Energy bounds for the spin-3/2 Heisenberg chain with period-doubling bonds

An infinite chain has spins Sₙ of length 3/2 (ħ = 1). A bond of type A adds Sₙ·Sₙ₊₁ to H, and one of type B adds −2 Sₙ·Sₙ₊₁. The letters are those of the infinite word that A → AB, B → AA generates. Bound the ground-state energy per site, e.

Bounds are rounded outwards (lower ones down, upper ones up). Gaps come from the printed bounds.

The word begins ABAAABABABAAABAAABAAABAB. The letter counts transform by [[1, 2], [1, 0]], with leading eigenvalue 2, so A and B have frequencies 2/3 and 1/3. Counting longer words in the substituted ones gives theirs likewise. Share each term equally among the windows of three spins that hold it. H is the sum of the windows' operators, so e is at least the mean of their lowest levels.

bonds | frequency | operator | lowest level
AA | 1/3 | 0.5 S₁·S₂ + 0.5 S₂·S₃ | −3
AB | 1/3 | 0.5 S₁·S₂ − S₂·S₃ | −3.80313
BA | 1/3 | −S₁·S₂ + 0.5 S₂·S₃ | −3.80313

So e ≥ −3.5355.

On four spins equal shares give −3.5227. Shares may depend on the word, if they still add up along the chain. These optimized and rounded ones do better:

bonds | frequency | operator | lowest level
AAA | 1/6 | 0.25 S₁·S₂ + 0.5 S₂·S₃ + 0.25 S₃·S₄ | −3
AAB | 1/6 | 0.25 S₁·S₂ + 0.75 S₂·S₃ − S₃·S₄ | −5.1257
ABA | 1/3 | 0 | 0
BAA | 1/6 | −S₁·S₂ + 0.75 S₂·S₃ + 0.25 S₃·S₄ | −5.1257
BAB | 1/6 | −S₁·S₂ + S₂·S₃ − S₃·S₄ | −7.6063

So e ≥ −3.4763.

From above, cut the chain into blocks in symmetrized ground states, so that cut bonds average to zero. For example, open blocks have ground energies −3.750 for A, −4.500 for B, −9.181 for AAA, −10.222 for AAB, −10.862 for ABA and −12.059 for BAB. Optimized cuts give e ≤ −2.124 for blocks of up to 2 spins, −2.721 for 4, −2.927 for 6 and −3.095 for 8. With up to six, the main blocks are BAAAB (33% of the spins), BABAB (17%) and AABAA (17%). After 10 substitutions A and B become blocks of 1024 and 1024 spins that tile the chain with the frequencies of A and B. On them, matrix-product states of bond dimension 16 have energies of at most −3423.57 and −3423.57, so the mean energy over the mean length gives e ≤ −3.343.

In the optimized lower bounds below, each window may pass to the next any operator on their common spins, which can beat the shares printed above. A gap is the distance to −3.343, as a fraction of |e| ≈ 3.343.

spins | words | equal shares | gap | optimized | gap | time
3 | 3 | −3.5355 | 5.8% | −3.5355 | 5.8% | 0.2 s
4 | 5 | −3.5227 | 5.4% | −3.470 | 3.8% | 0.6 s
5 | 6 | −3.452 | 3.3% | −3.417 | 2.2% | 2 s

Hence −3.417 ≤ e ≤ −3.343. The lower bound comes from the optimized windows of five spins in this table, by a separate certificate that is not printed.